Which of P, Q, G, T1 and T2 are needed: the valence electrons of BeO at 1.50 Å

BeO, with its nuclei 1.50 Å apart along z. We keep 8 electrons in 8 localized RHF/cc-pVTZ orbitals, and freeze the other 4. Filled in the mean field: 1 = sp(O), 2 = πx(Be–O), 3 = πy(Be–O), 4 = σ(Be–O). Empty: 5 = σ*(Be–O), 6 = πx*(Be–O), 7 = πy*(Be–O), 8 = sp(Be).

H = Σ h_pq E_pq + ½ Σ (pq|rs)(E_pq E_rs − δ_qr E_ps), where E_pq = a_p†a_q + b_p†b_q, and a and b annihilate up and down electrons. Our bounds are for this finite model, defined by these rounded integrals, with h_pq = h_qp, (pq|rs) = (qp|rs) = (rs|pq) and all others zero. Repulsion integrals under 15 were replaced by their mean field. All energies are in millihartree.
h11 = −4948, h22 = −4367, h33 = −4367, h44 = −4971, h55 = −3102, h66 = −2628, h77 = −2628, h88 = −1981, h14 = −490, h15 = −10, h18 = −424, h26 = 975, h37 = 975, h45 = 976, h48 = 255, h58 = −149
(11|11) = 843, (11|22) = 617, (11|33) = 617, (11|44) = 544, (11|55) = 425, (11|66) = 347, (11|77) = 347, (11|88) = 220, (22|22) = 616, (22|33) = 560, (22|44) = 606, (22|55) = 450, (22|66) = 372, (22|77) = 350, (22|88) = 246, (33|33) = 616, (33|44) = 606, (33|55) = 450, (33|66) = 350, (33|77) = 372, (33|88) = 246, (44|44) = 785, (44|55) = 534, (44|66) = 397, (44|77) = 397, (44|88) = 285, (55|55) = 420, (55|66) = 348, (55|77) = 348, (55|88) = 272, (66|66) = 364, (66|77) = 331, (66|88) = 324, (77|77) = 364, (77|88) = 324, (88|88) = 429
(12|12) = 77, (13|13) = 77, (14|14) = 16, (15|15) = 21, (16|16) = 30, (17|17) = 30, (18|18) = 18, (23|23) = 28, (24|24) = 80, (25|25) = 28, (26|26) = 93, (34|34) = 80, (35|35) = 28, (37|37) = 93, (45|45) = 121, (46|46) = 20, (47|47) = 20, (56|56) = 40, (57|57) = 40, (67|67) = 16, (68|68) = 34, (78|78) = 34
(11|14) = 38, (11|15) = 47, (11|18) = 97, (11|26) = −185, (11|37) = −185, (11|45) = −141, (11|48) = −29, (22|14) = 45, (22|18) = 58, (22|26) = −151, (22|37) = −131, (22|45) = −132, (22|48) = −35, (33|14) = 45, (33|18) = 58, (33|26) = −131, (33|37) = −151, (33|45) = −132, (33|48) = −35, (44|14) = 27, (44|15) = −31, (44|18) = 47, (44|26) = −117, (44|37) = −117, (44|45) = −167, (44|48) = −58, (55|15) = −19, (55|18) = 27, (55|26) = −59, (55|37) = −59, (55|45) = −80, (55|48) = −28, (66|15) = −23, (66|37) = −17, (66|45) = −17, (77|15) = −23, (77|26) = −17, (77|45) = −17, (88|15) = −23, (88|18) = −20, (88|26) = 33, (88|37) = 33, (88|45) = 20
(12|16) = −43, (12|24) = 46, (12|46) = −19, (13|17) = −43, (13|34) = 46, (13|47) = −19, (14|26) = −28, (14|37) = −28, (14|45) = −25, (16|24) = −33, (16|56) = −19, (17|34) = −33, (17|57) = −19, (18|26) = −32, (18|37) = −32, (18|45) = −25, (24|56) = 39, (25|46) = 21, (26|37) = 77, (26|45) = 81, (34|57) = 39, (35|47) = 21, (37|45) = 81, (56|68) = 19, (57|78) = 19

We want the energy E of the lowest singlet to within 7. In which order should the standard conditions be added, and which make others redundant? The variational 2-RDM (two-electron reduced density matrix) lower bound, or bootstrap, is a semidefinite program. Its unknowns are the one- and two-body moments (expectation values), and it minimizes ⟨H⟩ under conditions that the true state meets. The moments that it finds, the minimizer, need not be those of any state. They can be taken real, and averaged over spin rotations and the changes of orbitals' signs that leave H unchanged. They obey the sum rules ⟨N⟩ = 8, ⟨E_pq N⟩ = 8⟨E_pq⟩ and ⟨S²⟩ = 0, with ⟨b_p†a_q S₊⟩ = 0 since S₊ = Σ a_p†b_p annihilates a singlet. The usual conditions are ⟨O†O⟩ ≥ 0 for every O that removes two electrons (the P condition), adds two (Q) or moves one (G), and each splits into a singlet and a triplet block by the spin of O. We start with P alone. We leave aside doublet T2, which is by far the largest block. At each step we try several further conditions, and keep the cheapest that meets the target, or else the cheapest that gains at least nine tenths as much as the best.

For orbital 1, say, α1 = a1†a1, β1 = b1†b1, α1′ = 1 − α1, n1 = E11, m1 = 2 − n1, S1 is its spin, and z1, s1 and d1 project on zero, single and double occupation. A configuration lists the number of electrons in each orbital. The upper bound comes from a trial state, here the lowest singlet eigenvector, at −21065.776. Its main configurations, with their weights rounded down, are 22220000 84.7%, 21120110 2.4%, 12220001 1.3%, 20220200 1.1%, 22020020 1.1%, 21211100 0.89%. Numbers are computed in floating point unless they are called proved. Proved bounds are rounded outwards. Unproved energies and gains can be off by 1 in their last digit, as we round them so that they add up. Working uses the printed numbers, an expectation value given without working uses the unrounded moments, and a 0 may be a small number rounded.

Step 1. P alone gives −25223.475, which leaves a gap of 4157.699. We show a few of the moments, rounded, in units of 10⁻³. We mostly pick ones that differ a lot from the trial state's, or that a test below depends on.
moment | meaning | trial state | minimizer
m4 | holes in σ(Be–O) | 54 | −1245
z1 | sp(O) empty | 3 | −2150
z4 | σ(Be–O) empty | 6 | −2137
m1m4 | holes in sp(O) times holes in σ(Be–O) | 6 | 9883
S1·S4 | spin correlation of sp(O) and σ(Be–O) | −3 | −3000
E41 | an electron from sp(O) to σ(Be–O) | 45 | 750
E12E42 | electrons from πx(Be–O) to sp(O) and from πx(Be–O) to σ(Be–O) | −2 | −3467
Against the trial state, the minimizer changes the terms of H that move no electrons by −2549.23. Among the others, it saves most on moving an electron from sp(O) to σ(Be–O) (−580.09), then two electrons from πx(Be–O) to sp(O) and σ(Be–O) (−318.72), then two electrons from πy(Be–O) to sp(O) and σ(Be–O) (−318.72).

To find the numbered tests, we scan thousands of simple inequalities at the minimizer, and pick a few that it breaks, favouring short ones with a large estimated gain.

(1) X = m1 − m4 takes integer values, so X² ≥ X.
⟨X⟩ = ⟨m1 − m4⟩ = −1187 − (−1245) = 58
⟨X²⟩ = ⟨m1 + m4 + 2 z1 + 2 z4 − 2 m1m4⟩ = −1187 + (−1245) + 2(−2150) + 2(−2137) − 2(9883) = −30772
⟨½X(X − 1)⟩ = ½(−30772) − ½(58) = −15415, which is impossible. The trial state gives 58.

(2) This tests the amplitude for moving a pair from sp(O) to σ(Be–O) with the Q operators u = a1†b1† and v = a4†b4†.
⟨u†u⟩ = ⟨α1′β1′⟩ = −2150, which is already impossible
⟨v†v⟩ = ⟨α4′β4′⟩ = −2137, which is already impossible
⟨u†v⟩ = ⟨a4†b4†b1a1⟩ = 63
For O = u − v, ⟨O†O⟩ = −2150 + (−2137) − 2(63) = −4413, which is impossible. The trial state gives 2.5.

Erdahl's T1 condition is ⟨O†O + OO†⟩ ≥ 0 for any sum O of products of three annihilators. The three-body terms cancel. T2 is like T1, but for products of a creator followed by two annihilators. Doublet or quartet limits O to that spin.
A condition's cost is its number of Lagrange multipliers: one for an equation or inequality, and r(r + 1)/2 for each spin block with r rows, which makes 6304 for P, Q and G. Its least eigenvalue is that of its matrix at the current minimizer, in the moments' units, with a row for each distinct product of operators. Its gain is the rise in the bound when we add it and solve again.
condition | cost | least eigenvalue | gain
singlet Q | 666 | −2304 | 3000.115
triplet Q | 406 | −995 | 2238.761
singlet G | 2080 | −8317 | 4065.793
triplet G | 2080 | −4592 | 3278.237
doublet T1 | 14196 | −2310 | 2335.700
quartet T1 | 1596 | −1000 | 909.352
quartet T2 | 25200 | −4593 | 2302.798
We keep singlet G, and the gap falls to 91.906.

Step 2.
moment | meaning | trial state | minimizer
n8 | electrons in sp(Be) | 62 | 743
z2 | πx(Be–O) empty | 16 | −80
S2·S3 | spin correlation of πx(Be–O) and πy(Be–O) | 1 | −344
E85 | an electron from σ*(Be–O) to sp(Be) | 35 | 292
E32² | a pair from πx(Be–O) to πy(Be–O) | −4 | −949

(3) This tests the amplitude for moving a pair from πx(Be–O) to πy(Be–O) with the T1 operators u = a2b2a6 and v = a3b3a6, writing (u,v) for ⟨u†v + vu†⟩.
(u,u) = ⟨α2β2α6 + α2′β2′α6′⟩ = ⟨α6 + α2′β2′ − α2′α6 − β2′α6⟩ = 49 + (−80) − 43 − 17 = −91, which is already impossible
(v,v) = ⟨α3β3α6 + α3′β3′α6′⟩ = ⟨α6 + α3′β3′ − α3′α6 − β3′α6⟩ = 49 + (−80) − 17 − 16 = −64, which is already impossible
(u,v) = ⟨a3†b3†b2a2⟩ = −475
For O = u + v, (O,O) = −91 + (−64) + 2(−475) = −1105, which is impossible. The trial state gives 40.

condition | cost | least eigenvalue | gain
singlet Q | 666 | −621 | 71.282
triplet Q | 406 | −80 | 7.224
triplet G | 2080 | −474 | 37.446
doublet T1 | 14196 | −622 | 66.854
quartet T1 | 1596 | −85 | 5.598
quartet T2 | 25200 | −551 | 65.940
The last addition has cut the gain of triplet Q from 2238.761 to 7.224. We keep singlet Q, and the gap falls to 20.624.

Step 3.
moment | meaning | trial state | minimizer
d6 | πx*(Be–O) doubly occupied | 16 | 23
n8 | electrons in sp(Be) | 62 | 375
S2·S8 | spin correlation of πx(Be–O) and sp(Be) | 0 | −99
E85 | an electron from σ*(Be–O) to sp(Be) | 35 | 151
E84n8 | an electron from σ(Be–O) to sp(Be), times electrons in sp(Be) | −11 | −52

(4) This tests the amplitude for moving an electron from σ(Be–O) to sp(Be) with the G operators u = b4†a8, v = b5†a5 and w = b8†a8.
⟨u†u⟩ = ⟨β4′α8⟩ = −5, which is already impossible
⟨v†v⟩ = ⟨α5β5′⟩ = ⟨α5 − α5β5⟩ = 50 − 16 = 34
⟨w†w⟩ = ⟨α8β8′⟩ = ⟨α8 − α8β8⟩ = 187 − 15 = 172
⟨u†v⟩ = ⟨−a8†b5†b4a5⟩ = 11
⟨u†w⟩ = ⟨−b8†b4α8⟩ = 26
⟨v†w⟩ = ⟨−a5†b8†b5a8⟩ = −6
For O = 7u − 2v − w, ⟨O†O⟩ = 49(−5) + 4(34) + 172 − 28(11) − 14(26) + 4(−6) = −633, which is impossible. The trial state gives 72.

(5) W = 2 S2·S6 + S3·S6 vanishes unless πx*(Be–O) has an unpaired electron. If only orbital 2 has one too, W ≥ −3/2, and if only 3 has, W ≥ −¾. If both have, W is ¾ in the quartet and −¾ ± ½√3 in the doublets. So, rounding down, W ≥ −(13/8) s6.
⟨(13/8) s6 + 2 S2·S6 + S3·S6⟩ = (13/8)(56) + 2(−51) + (−10) = −21, which is impossible. The trial state gives 10.5.

condition | cost | least eigenvalue | gain
triplet Q | 406 | −2.6 | 0.459
triplet G | 2080 | −42 | 6.132
doublet T1 | 14196 | −27 | 9.510
quartet T1 | 1596 | −10 | 3.106
quartet T2 | 25200 | −44 | 10.366
We keep doublet T1, and the gap falls to 11.114.

Step 4. The unit is now 10⁻⁴.
moment | meaning | trial state | minimizer
n8 | electrons in sp(Be) | 615 | 2111
S2·S8 | spin correlation of πx(Be–O) and sp(Be) | 2 | −477
S3·S8 | spin correlation of πy(Be–O) and sp(Be) | 2 | −477
E62 | an electron from πx(Be–O) to πx*(Be–O) | 30 | −403
E85 | an electron from σ*(Be–O) to sp(Be) | 354 | 922
Against the trial state, the minimizer changes the terms of H that move no electrons by +75.24. Among the others, it saves most on moving an electron from σ*(Be–O) to sp(Be) (−17.42), then an electron from πx(Be–O) to πx*(Be–O) (−15.86), then an electron from πy(Be–O) to πy*(Be–O) (−15.86).

condition | cost | least eigenvalue | gain
triplet Q | 406 | −6.3 | 0.065
triplet G | 2080 | −48 | 0.968
quartet T1 | 1596 | −28 | 0.508
quartet T2 | 25200 | −43 | 1.183
We keep quartet T2, and the gap falls to 9.931.

Step 5.
moment | meaning | trial state | minimizer
n8 | electrons in sp(Be) | 615 | 1664
S2·S8 | spin correlation of πx(Be–O) and sp(Be) | 2 | −325
S3·S8 | spin correlation of πy(Be–O) and sp(Be) | 2 | −325
E54 | an electron from σ(Be–O) to σ*(Be–O) | −293 | −495
E85 | an electron from σ*(Be–O) to sp(Be) | 354 | 757

condition | cost | least eigenvalue | gain
triplet Q | 406 | −6.1 | 0.100
triplet G | 2080 | −8.8 | 0.335
quartet T1 | 1596 | −18 | 0.352
We keep quartet T1, and the gap falls to 9.579.

We stop here, at our limit of five steps.

The bound falls short of the target.

T2′ extends T2 by letting each of its two squares add its own single annihilators, on any of the same orbitals, to O.
We are left with singlet P, triplet P, singlet G, singlet Q, doublet T1, quartet T2 and quartet T1, which cost 44810 and leave 9.579. For comparison, P, Q and G leave 14.458, and all nine blocks leave 9.227. Adding all of T2′ to those, at a cost of 164856, would leave 2.068.

For the conditions that we kept, the Lagrange multipliers write H as a constant plus terms with nonnegative expectation values (a sum-of-squares certificate, too long to print). Rounding them and the trial state, checking in exact arithmetic and rounding the result outwards proves −21075.355 ≤ E ≤ −21065.775.
Evaluating the certificate in the trial state shows where the remaining gap is, rounded so as to add up: 0.823 in singlet P, 0.180 in triplet P, 4.832 in singlet G, 0.841 in singlet Q, 0.895 in doublet T1, 1.402 in quartet T2 and 0.606 in quartet T1.